Rydberg blockade on an 18-site fragment of the simple cubic lattice, at detuning Δ = 0.5

Among 18 atoms, the blockaded pairs are 1–2, 1–6, 2–7, 3–4, 3–6, 4–7, 5–6, 5–8, 5–11, 6–7, 6–9, 6–12, 7–10, 7–13, 8–9, 8–14, 9–10, 9–15, 10–16, 11–12, 11–14, 12–13, 12–15, 13–16, 14–15, 15–16, 15–17, 15–18. No such pair may be doubly excited. In units of half the Rabi frequency, H = −Σ σˣᵢ − Δk on the allowed configurations, where k counts excited atoms and Δ = 0.5. Bound the lowest energy E₀.

Bounds, including those on Hψ/ψ, ⟨k⟩ and the cliques' levels, are rounded outwards (lower ones down, upper ones up). Widths come from the printed bounds.

Keeping the blockade only inside the cliques {1,2}, {3}, {4,7}, {5,8}, {6,12}, {9,10}, {11,14}, {13,16}, {15,17}, {18} enlarges the space, which can only lower the energy. Each clique is then a superatom whose drive grows as √size, with lowest level −(0.5 + √(0.25 + 4×2))/2 > −1.687 and −(0.5 + √(0.25 + 4×1))/2 > −1.281, so E₀ ≥ −8×1.687 − 2×1.281 = −16.058.

Off-diagonal elements are ≤ 0, so E₀ ≥ min Hψ/ψ for any ψ > 0 (Barta). The N(k) configurations with k excitations leave at most F(k) atoms free to be excited. Take ψ = 0.88ᵏ. Then Hψ/ψ (last column) is lowest for an excited set that leaves the most free:
k | N | such a set | its free atoms | F | −k/0.88 − 0.5k − 0.88F ≥
0 | 1 | {} | {1…18} | 18 | −15.84
1 | 18 | {17} | {1…14,16,18} | 16 | −15.72
2 | 125 | {17,18} | {1…14,16} | 15 | −16.48
3 | 445 | {1,17,18} | {3,4,5,7…14,16} | 12 | −15.47
4 | 910 | {1,3,17,18} | {5,7…14,16} | 10 | −15.35
5 | 1124 | {1,5,14,17,18} | {3,4,7,9,10,12,13,16} | 8 | −15.23
6 | 847 | {1,3,5,14,17,18} | {7,9,10,12,13,16} | 6 | −15.1
7 | 381 | {5,9,12,14,16,17,18} | {1,2,3,4,7} | 5 | −15.86
8 | 98 | {1,5,9,12,14,16,17,18} | {3,4,7} | 3 | −15.74
9 | 14 | {1,3,5,7,9,12,14,16,17} | {18} | 1 | −15.61
10 | 1 | {1,3,5,7,9,12,14,16,17,18} | {} | 0 | −16.37
So this ψ gives E₀ ≥ −16.48. From above, ψ = 0.95ᵏ weights the rows by N×0.9025ᵏ ≈ 1, 16.2, 102, 327, 604, 673, 458, 186, 43.1, 5.56, 0.358. The unrounded weights give ⟨k⟩ ≥ 4.730, so E₀ ≤ −(0.5 + 2/0.95)⟨k⟩ ≤ −12.32.

Now let ψ be any function of k. Barta gives E₀ ≥ −15.42 if every ratio r(k) = ψ(k+1)/ψ(k) has F(k)r(k) ≤ 15.42 − 0.5k − k/r(k−1). Rounding each down:
  r(0) = 15.42/18 → 0.8566
  r(1) = (15.42 − 0.5 − 1/0.8566)/16 → 0.8595
  r(2) = (15.42 − 1 − 2/0.8595)/15 → 0.8062
  r(3) = (15.42 − 1.5 − 3/0.8062)/12 → 0.8499
  r(4) = (15.42 − 2 − 4/0.8499)/10 → 0.8713
  r(5) = (15.42 − 2.5 − 5/0.8713)/8 → 0.8976
  r(6) = (15.42 − 3 − 6/0.8976)/6 → 0.9559
  r(7) = (15.42 − 3.5 − 7/0.9559)/5 → 0.9194
  r(8) = (15.42 − 4 − 8/0.9194)/3 → 0.9062
  r(9) = (15.42 − 4.5 − 9/0.9062)/1 → 0.9884
and finally 15.42 − 5 − 10/0.9884 ≈ 0.30 ≥ 0. This is a tridiagonal eigenproblem with squared off-diagonals (k+1)F(k) = 18, 32, 45, 48, 50, 48, 42, 40, 27, 10. Rayleigh's upper bound replaces F(k) by its mean (k+1)N(k+1)/N(k), giving 18, 2²×125/18 ≈ 27.8, 3²×445/125 ≈ 32.0, 4²×910/445 ≈ 32.7, 5²×1124/910 ≈ 30.9, 6²×847/1124 ≈ 27.1, 7²×381/847 ≈ 22.0, 8²×98/381 ≈ 16.5, 9²×14/98 ≈ 11.6, 10²×1/14 ≈ 7.14.

Or each excited atom brings its own factor:
atoms | neighbours | factor | true occupation ≈
17, 18 | 17: {15} | 1.15 | 0.62
1, 3 | 1: {2,6} | 0.92 | 0.49
2, 4 | 2: {1,7} | 0.76 | 0.09
5 | 5: {6,8,11} | 0.92 | 0.57
8, 11 | 8: {5,9,14} | 0.76 | 0.01
10, 13 | 10: {7,9,16} | 0.76 | 0.03
14 | 14: {8,11,15} | 0.92 | 0.57
16 | 16: {10,13,15} | 0.92 | 0.54
9, 12 | 9: {6,8,10,15} | 0.92 | 0.55
7 | 7: {2,4,6,10,13} | 0.92 | 0.38
6 | 6: {1,3,5,7,9,12} | 0.76 | 0.003
15 | 15: {9,12,14,16,17,18} | 0.45 | 0.0004
Of the 3964 configurations, none is worse than the first of these three:
  {2,4,6,8,10,11,13} excited, {15,17,18} free: −3.5 − 7/0.76 − 0.45 − 2×1.15 ≥ −15.461
  {2,4,6,8,10,11,13,17,18} excited, none free: −4.5 − 7/0.76 − 2/1.15 ≥ −15.450
  {1,3,5,7,9,12,14,16,17,18} excited, none free: −5 − 8/0.92 − 2/1.15 ≥ −15.435
So E₀ ≥ −15.461, against −16.48 with one factor.

Barta's and Rayleigh's bounds, each optimized separately, with parameters counted after symmetry and widths relative to the 8.1219 that driving provably gains below −5:
  ψ(k), from the two tridiagonal eigenvalues (10 parameters): [−15.4190, −12.3725], 38%
  a factor per excited atom (12 parameters, 0.1 s): [−15.4349, −13.0938], 29%
  × a function of k (21 parameters, 0.2 s): [−14.6639, −13.0972], 19%
  × a factor per free atom (32 parameters, 0.7 s): [−13.4242, −13.1183], 3.8%
  × second-neighbour pair factors (58 parameters, 2 s): [−13.2852, −13.1192], 2.0%
  eigenvector (all 3964 configurations): [−13.1220, −13.1219]

Eigenvectors also give E₀ ≥ −11.8106 at Δ = 0.25 and −14.6275 at 0.75. By concavity in Δ, the ground state's ⟨k⟩ lies between 4(13.1219 − 11.8106) = 5.2452 and 4(14.6275 − 13.1219) = 6.0224.